Replacing an exponential by a rational function for a Yukawa well in two dimensions

(a) A particle in two dimensions has H = −∇² + V with V = 2r − 36e^(−r)/r (ħ²/2m = 1). E₀ is its lowest energy with angular momentum ℓ = 2. Enclose E₀ using only rational arithmetic for the lower bound.
(b) As in (a), with V = 2r − 60e^(−r)/r.

Bounds are rounded outwards (lower ones down, upper ones up). Gaps and percentages come from the rounded numbers as printed.

(a) Writing ψ = r²e^(2iθ)f(r) makes f a radial function in 6 dimensions, with ∇²f = f″ + 5f′/r and weight r⁵.

For real W(r), integrating ‖f′ + Wf‖² by parts gives H = A†A + U, with A = d/dr + W and U = V + div W − W², where div W = W′ + 5W/r (it is enough to treat f that vanish near r = 0). As A†A ≥ 0, E₀ ≥ inf U, and a number lies under U if the difference can be written with no negative term. Cutting the series of e^r makes the well deeper, so V may be replaced by a rational function under it.

With V ≥ 2r − 36/(r + r²) and W = 2(8r + 11)/(3(r + 1)),
  div W − W² = −2(128r³ + 232r² − 34r − 165)/(9r(r + 1)²)
  r(r + 1)²(U + 103/4) = 2r⁴ + 47r³/36 + 35r²/18 − 97r/36 + 2/3 = (r − 1/3)²(2r² + 95r/36 + 40/27) + 2(r − 1/2)² + 1/486 ≥ 0
so E₀ ≥ −103/4 = −25.75.

With V ≥ 2r − 36/(r + r² + r³/2) and W = (55r + 74)/(10(r + 1)),
  div W − W² = −(3025r³ + 5390r² − 784r − 3700)/(100r(r + 1)²)
  r(r + 1)²(r² + 2r + 2)(U + 67/3) = 2r⁶ + r⁵/12 − 166r⁴/15 + 1181r³/150 + 272r²/25 − 724r/75 + 2 = (r − 2/5)²[(r − 3/2)²(2r² + 7882r/1125 + 2024/375) + 3047r³/4500 + 811r²/750] + 1222r/9375 + 178/3125 ≥ 0
so E₀ ≥ −67/3 > −22.334.

Upper bound. With the true V, f = e^(−ar) has ⟨H⟩ = a² + 6/a − (72a/5)(2a/(2a + 1))⁵, least near a = 6.85. For a = 27/4, E₀ ≤ 729/16 + 8/9 − (486/5)(27/29)⁵ < −21.546.

So −22.334 ≤ E₀ ≤ −21.546, a gap of 1.7% of the kinetic energy (46.9). Numerically (uncertified) E₀ ≈ −21.5699. On the same scale the lower bounds −25.750 and −22.334 miss it by 8.9% and 1.6%, and the upper by 0.051%.

(b) With V ≥ 2r − 60/(r + r²) and W = (61r + 72)/(6(r + 1)),
  div W − W² = −(3721r³ + 6954r² + 1260r − 2160)/(36r(r + 1)²)
  (r + 1)²(U + 96) = 2r³ − 121r²/36 + 5r/6 + 1 = (r − 1)²(2r + 23/36) + r/9 + 13/36 ≥ 0
so E₀ ≥ −96.

With V ≥ 2r − 60/(r + r² + r³/2) and W = (200r + 243)/(20(r + 1)),
  div W − W² = −(40000r³ + 77200r² + 15609r − 24300)/(400r(r + 1)²)
  r(r + 1)²(r² + 2r + 2)(U + 274/3) = 2r⁶ − 2r⁵/3 − 41r⁴/3 + 31573r³/1200 + 5741r²/200 − 8327r/600 + 3/2 = (r − 1/5)²[(r − 2)²(2r² + 122r/15 + 75/8) + 293r²/200 + 154769r/6000] + 21r²/250 + 14427r/50000 ≥ 0
so E₀ ≥ −274/3 > −91.334.

Upper bound. With the true V, f = e^(−ar) has ⟨H⟩ = a² + 6/a − 24a(2a/(2a + 1))⁵, least near a = 11.8. For a = 35/3, E₀ ≤ 1225/9 + 18/35 − 280(70/73)⁵ < −90.378.

So −91.334 ≤ E₀ ≤ −90.378, a gap of 0.69% of the kinetic energy (138). Numerically (uncertified) E₀ ≈ −90.3944. On the same scale the lower bounds −96.000 and −91.334 miss it by 4.1% and 0.68%, and the upper by 0.012%.